Three-index conditions on a few orbitals: sextet MnF₂, (11e, 9o)

The model geometry, chosen for the sextet, is linear, with these bond lengths in Å: each Mn–F 1.77. H is the Coulomb Hamiltonian of 11 electrons in the 9 natural orbitals of a ⁶Ag CASSCF/cc-pVDZ solution, with 16 inner orbitals (5 ag, 5 b₁u, 3 b₂u, 3 b₃u) kept full. This finite model is defined by its integrals in double precision, and its lower bounds say nothing about the continuum.

Orbitals (D2h labels; main atomic weights):
1 (b₂g), 2 (b₃g): π(Mn–F); F 2p 96%
3 (ag): σ(Mn–F); F 2p 89%
4 (b₂g), 5 (b₃g): Mn 3dπ
6 (ag), 7 (b₁g): Mn 3dδ
8 (ag): σ on Mn; Mn 3d 82%, Mn 4s 13%
9 (ag): σ on Mn; Mn 4s 65%, Mn 3d 9%, non-valence 18%

The determinant Φ with occupations |222111110⟩ and unpaired spins up lies at −1348.8635 hartree. E is H's lowest sextet eigenvalue, in millihartree (mEh) from there, and −E will be called the correlation energy. On which orbitals must T1 and T2′ be imposed to mend the DQG lower bound?

Energy bounds are rounded outwards (lower ones down, upper ones up). The gaps and percentages that follow come from the printed numbers.

⟨H⟩ is linear in the one- and two-electron density matrices (the moments), so its minimum under conditions that every state obeys is a lower bound, here certified in interval arithmetic. The minimizing moments are called the optimum. With annihilators a, occupations n = a†a and their total N, ⟨B†B⟩ ≥ 0 for any linear combination B of monomials aa (D), a†a† (Q) or a†a (G). For aaa (T1) or a†aa (T2), the three-electron terms cancel in ⟨B†B + BB†⟩ ≥ 0. T2′ is ⟨B†B + CC†⟩ ≥ 0, where C is of type a†aa and B adds single annihilators to it. The moments are averaged over the sextet (Ψ's below, too), and obey the sum rules ⟨S²⟩ = 35/4 and ⟨X(N − 11)⟩ = 0 for X = 1 or a†a.

Full CI (192 ⁶Ag functions) gives a state Ψ with the leading weights |222111110⟩ 0.992, |221111111⟩ 0.0045, |220111112⟩ 0.0017, |121211111⟩ 0.00050, |211121111⟩ 0.00050, |122211101⟩ 0.00029 and occupations 1.999, 1.999, 1.991, 1.001, 1.001, 1.000, 1.000, 1.000, 0.010. Ψ proves E ≤ −8.4781 and is numerically exact, so a lower bound's gap to that is its own slack. DQG gives E ≥ −12.38 in 0.5 s, a gap of 3.9019 mEh, or 46% of the correlation energy.

Restricted to k orbitals, T1 and T2′ are matrices with one row for each operator, or k(2k² − k + 1) spin-adapted rows. The DQG optimum, with (uncertified) occupations 1.997, 1.997, 1.987, 1.000, 1.000, 1.000, 1.000, 1.000, 0.017, violates them by over 10⁻⁵ on 21 of the 36 pairs, 76 of the 84 triples and 125 of the 126 quadruples of orbitals. An eigenvalue is the least value of a condition's mean square over B with coefficients of norm 1. Each line below adds the conditions on one of the most violated sets to DQG, or on all sets of a size at once, as separate matrices.
orbitals | rows | lowest eigenvalue | E ≥ | DQG gap closed
{6,9} | 14 | −0.0013 | −12.35 | 0.8%
{7,9} | 14 | −0.0013 | −12.35 | 0.8%
{3,6,9} | 48 | −0.0050 | −12.07 | 7.9%
{3,7,9} | 48 | −0.0050 | −12.07 | 7.9%
{3,8,9} | 48 | −0.0047 | −11.30 | 28%
{3,6,8,9} | 116 | −0.0063 | −10.88 | 38%
{3,7,8,9} | 116 | −0.0063 | −10.88 | 38%
{3,4,6,9} | 116 | −0.0051 | −11.92 | 12%
{3,5,6,9} | 116 | −0.0051 | −11.92 | 12%
all pairs | 504 | – | −12.19 | 4.9%
all triples | 4032 | – | −10.287 | 54%

Now grow the best of those quadruples, 3 [σ(Mn–F)], 7 [Mn 3dδ] and 8, 9 [σ on Mn], by adding each time the orbital that exposes the lowest eigenvalue. The DQG optimum violates T1 on the set. Take B₁ = a₉↓a₉↑a₃↑ and B₂ = a₈↓a₈↑a₃↑ (braces are anticommutators).
rounded mean of | Ψ | DQG
{B₁†, B₁} = n₃↑n₉↑n₉↓ + (1−n₃↑)(1−n₉↑)(1−n₉↓) = 1 − n₃↑ − n₉↑ − n₉↓ + n₃↑n₉↑ + n₃↑n₉↓ + n₉↑n₉↓ | 0.0001 | 0.0019
{B₂†, B₂} = n₃↑n₈↑n₈↓ + (1−n₃↑)(1−n₈↑)(1−n₈↓) | 0.0001 | 0.0002
{B₁†, B₂} = [n₃↑ + (1−n₃↑)]a†₉↑a†₉↓a₈↓a₈↑ = a†₉↑a†₉↓a₈↓a₈↑ | 0.0000 | −0.0026
In the last column the cross term's size exceeds the Cauchy–Schwarz limit √(0.0019×0.0002) = 0.0006. For B = B₁ + B₂, ⟨B†B + BB†⟩ = 0.0019 + 0.0002 − 2×0.0026 = −0.0031, against 0.0002 in Ψ.
The DQG optimum violates T2′ on the set. For B = a†₉↓a₉↑a₈↑, {B†, B} = n₈↑n₉↑(1−n₉↓) + (1−n₈↑)(1−n₉↑)n₉↓ = n₉↓ + n₈↑n₉↑ − n₈↑n₉↓ − n₉↑n₉↓ has the mean 0.0023 in Ψ, but −0.0012 in that optimum. With 116 rows on {3,7,8,9} (0.8 s), E ≥ −10.88: 38% of the DQG gap is closed.

Adding orbital 1, 2, 4, 5 or 6 would expose an eigenvalue of −0.00042, −0.00042, −0.0026, −0.0026 or −0.0043, so 6 [Mn 3dδ] is next. The previous optimum violates T1 on the enlarged set. Take B₁ = a₈↓a₆↑a₃↑ and B₂ = a₈↑a₆↓a₃↑.
rounded mean of | Ψ | optimum
{B₁†, B₁} = n₃↑n₆↑n₈↓ + (1−n₃↑)(1−n₆↑)(1−n₈↓) = 1 − n₃↑ − n₆↑ − n₈↓ + n₃↑n₆↑ + n₃↑n₈↓ + n₆↑n₈↓ | 0.1671 | 0.1669
{B₂†, B₂} = n₃↑n₆↓n₈↑ + (1−n₃↑)(1−n₆↓)(1−n₈↑) | 0.1662 | 0.1654
{B₁†, B₂} = [n₃↑ + (1−n₃↑)]a†₆↑a†₈↓a₈↑a₆↓ = a†₆↑a†₈↓a₈↑a₆↓ | 0.1664 | 0.1666
In the last column the cross term's size exceeds the Cauchy–Schwarz limit √(0.1669×0.1654) = 0.1661. For B = B₁ − B₂, ⟨B†B + BB†⟩ = 0.1669 + 0.1654 − 2×0.1666 = −0.0009, against 0.0005 in Ψ. With 230 rows on {3,6,7,8,9} (1 s), E ≥ −10.323: 53% of the DQG gap is closed.

Adding orbital 1, 2, 4 or 5 would expose an eigenvalue of −0.00032, −0.00032, −0.0019 or −0.0019, so 4 [Mn 3dπ] is next. The previous optimum violates T1 on the enlarged set. Take B₁ = a₈↓a₄↑a₃↑ and B₂ = a₈↑a₄↓a₃↑.
rounded mean of | Ψ | optimum
{B₁†, B₁} = n₃↑n₄↑n₈↓ + (1−n₃↑)(1−n₄↑)(1−n₈↓) = 1 − n₃↑ − n₄↑ − n₈↓ + n₃↑n₄↑ + n₃↑n₈↓ + n₄↑n₈↓ | 0.16724 | 0.16704
{B₂†, B₂} = n₃↑n₄↓n₈↑ + (1−n₃↑)(1−n₄↓)(1−n₈↑) | 0.16618 | 0.16578
{B₁†, B₂} = [n₃↑ + (1−n₃↑)]a†₄↑a†₈↓a₈↑a₄↓ = a†₄↑a†₈↓a₈↑a₄↓ | 0.16623 | 0.16652
In the last column the cross term's size exceeds the Cauchy–Schwarz limit √(0.16704×0.16578) = 0.16641. For B = B₁ − B₂, ⟨B†B + BB†⟩ = 0.16704 + 0.16578 − 2×0.16652 = −0.00022, against 0.00096 in Ψ.
The previous optimum violates T2′ on the enlarged set. Take B₁ = a†₉↓a₈↓a₄↑ and B₂ = a†₉↓a₈↑a₄↓.
rounded mean of | Ψ | optimum
{B₁†, B₁} = n₄↑n₈↓(1−n₉↓) + (1−n₄↑)(1−n₈↓)n₉↓ = n₉↓ + n₄↑n₈↓ − n₄↑n₉↓ − n₈↓n₉↓ | 0.16735 | 0.16704
{B₂†, B₂} = n₄↓n₈↑(1−n₉↓) + (1−n₄↓)(1−n₈↑)n₉↓ | 0.16639 | 0.16571
{B₁†, B₂} = [(1−n₉↓) + n₉↓]a†₄↑a†₈↓a₈↑a₄↓ = a†₄↑a†₈↓a₈↑a₄↓ | 0.16623 | 0.16652
In the last column the cross term's size exceeds the Cauchy–Schwarz limit √(0.16704×0.16571) = 0.16637. For B = B₁ − B₂, ⟨B†B + BB†⟩ = 0.16704 + 0.16571 − 2×0.16652 = −0.00029, against 0.00128 in Ψ. With 402 rows on {3,4,6,7,8,9} (1.3 s), E ≥ −10.120: 58% of the DQG gap is closed.

Adding orbital 1, 2 or 5 would expose an eigenvalue of −0.0012, −0.00043 or −0.0015, so 5 [Mn 3dπ] is next. With 644 rows on {3,4,5,6,7,8,9} (2.2 s), E ≥ −9.832: 65% of the DQG gap is closed.

Adding orbital 1 or 2 would expose an eigenvalue of −0.0012 or −0.0012, so 1 [π(Mn–F)] is next. With 968 rows on {1,3,4,5,6,7,8,9} (4.9 s), E ≥ −9.369: 77% of the DQG gap is closed.

Orbital 2 [π(Mn–F)] comes last. With 1,386 rows on {1,2,3,4,5,6,7,8,9} (9.9 s), E ≥ −8.5432: 98% of the DQG gap is closed, and 0.0651 mEh (0.77% of the correlation energy) is left.

So 5 of the 9 orbitals, with 17% of the rows, bring 54% of what all 9 gain.